Frustrating spins 5/2 on a strip of 4 edge-sharing triangles

All 6 sites have spin s = 5/2. H = Σ J Sᵢ·Sⱼ over 9 bonds:
J = 2 on 1–3, 4–6
J = 1 on 2–3, 2–4, 3–5, 4–5
J = x on 1–2, 3–4, 5–6
As x rises from 0, bound the first point x* at which the ground state's total spin changes.

Bounds are rounded outwards (lower ones down, upper ones up), and the intercepts and slopes of the states' lines are rounded up. Percentages come from the printed bounds.

Write H = A + xB. For x ≤ 0, Lieb–Mattis applies to the sublattices {1,2,5,6} and {3,4}, of spins 4×5/2 = 10 and 2×5/2 = 5, so S = 5. Let E be the lowest energy with S = 5, and F that of the other 15 sectors. Certified diagonalization (0.5 s) gives, at x = 0:
S | multiplets | energy ≥ | slope ⟨B⟩ ≤
1 | 315 | −42.316 | 3.582
2 | 475 | −46.558 | 6.864
3 | 575 | −50.386 | 10.288
4 | 609 | −53.858 | 13.831
5 | 581 | −57.043 | 17.492
6 | 505 | −50.770 | 17.693
7 | 405 | −43.507 | 17.825
8 | 300 | −35.248 | 17.948
The 8 sectors left out have energy ≥ −38.230.

Split B into solvable pieces:
  S₁·S₂ ≥ −(5/2)×(5/2 + 1) = −8.75; likewise S₅·S₆
  S₃·S₄ ≥ −(5/2)×(5/2 + 1) = −8.75
So B ≥ −2×8.75 − 8.75 = −26.25. By Weyl, F ≥ −53.858 − 26.25x while E's state at x = 0 gives E ≤ −57.042 + 17.492x, so x* ≥ 3.184/43.742 ≥ 0.0727.

E and F are concave, so they lie above their chords and below their states' lines ⟨A⟩ + x⟨B⟩. The spin holds while one of E's lines is under F's chords, and has changed once one of F's lines is under E's chords. A coarse scan first finds the spin changed at x = 1, so start there.
x = 1: E ≥ −44.913 with line −40.873 − 4.039x, and F ≥ −52.69 (S = 0) with line −32.165 − 20.523x.
  −57.042 + 17.492x minus F's chord is −3.184 at 0 and 13.14 at 1, so x* ≥ 1×3.184/16.324 ≥ 0.19.
  −32.165 − 20.523x minus E's chord is 24.878 at 0 and −7.775 at 1, so x* ≤ 1×24.878/32.653 ≤ 0.77.
x = 0.5: E ≥ −48.709 with line −56.293 + 15.17x, and F ≥ −48.354 (S = 4) with line −52.272 + 7.839x.
  [0, 0.5] is safe: at worst, at 0.5, −48.708 < −48.354.
  −56.293 + 15.17x minus F's chord is −0.354 at 0.5 and 11.567 at 1, so x* ≥ 0.5 + 0.5×0.354/11.921 ≥ 0.51.
  −32.165 − 20.523x minus E's chord is 6.2825 at 0.5 and −7.775 at 1, so x* ≤ 0.5 + 0.5×6.2825/14.0575 ≤ 0.73.
x = 0.6: E ≥ −47.259 with line −55.485 + 13.713x, and F ≥ −47.672 (S = 4) with line −51.073 + 5.671x.
  −56.293 + 15.17x minus F's chord is −0.354 at 0.5 and 0.481 at 0.6, so x* ≥ 0.5 + 0.1×0.354/0.835 ≥ 0.542.
  −51.073 + 5.671x minus E's chord is 0.4715 at 0.5 and −0.4114 at 0.6, so x* ≤ 0.5 + 0.1×0.4715/0.8829 ≤ 0.554.
x = 0.55: E ≥ −47.9655 with line −55.963 + 14.5412x, and F ≥ −47.9859 (S = 4) with line −51.7538 + 6.8509x.
  −55.963 + 14.5412x minus F's chord is −0.3384 at 0.5 and 0.02056 at 0.55, so x* ≥ 0.5 + 0.05×0.3384/0.35896 ≥ 0.5471.
  −51.7538 + 6.8509x minus E's chord is 0.38065 at 0.5 and −0.020305 at 0.55, so x* ≤ 0.5 + 0.05×0.38065/0.400955 ≤ 0.5475.

So 0.5471 ≤ x* ≤ 0.5475. The width is 0.073% of the lower end, and Weyl's bound reached 13% of that end. To first order in x, S = 4 would cross at (−53.858 + 57.043)/(17.492 − 13.831) ≈ 0.870. Classical spins start to cant near 0.500. Further diagonalization finds a ground state with S = 4 at x = 0.549; S = 0 at x = 1, 1.5, 2, 3, 5 and 10.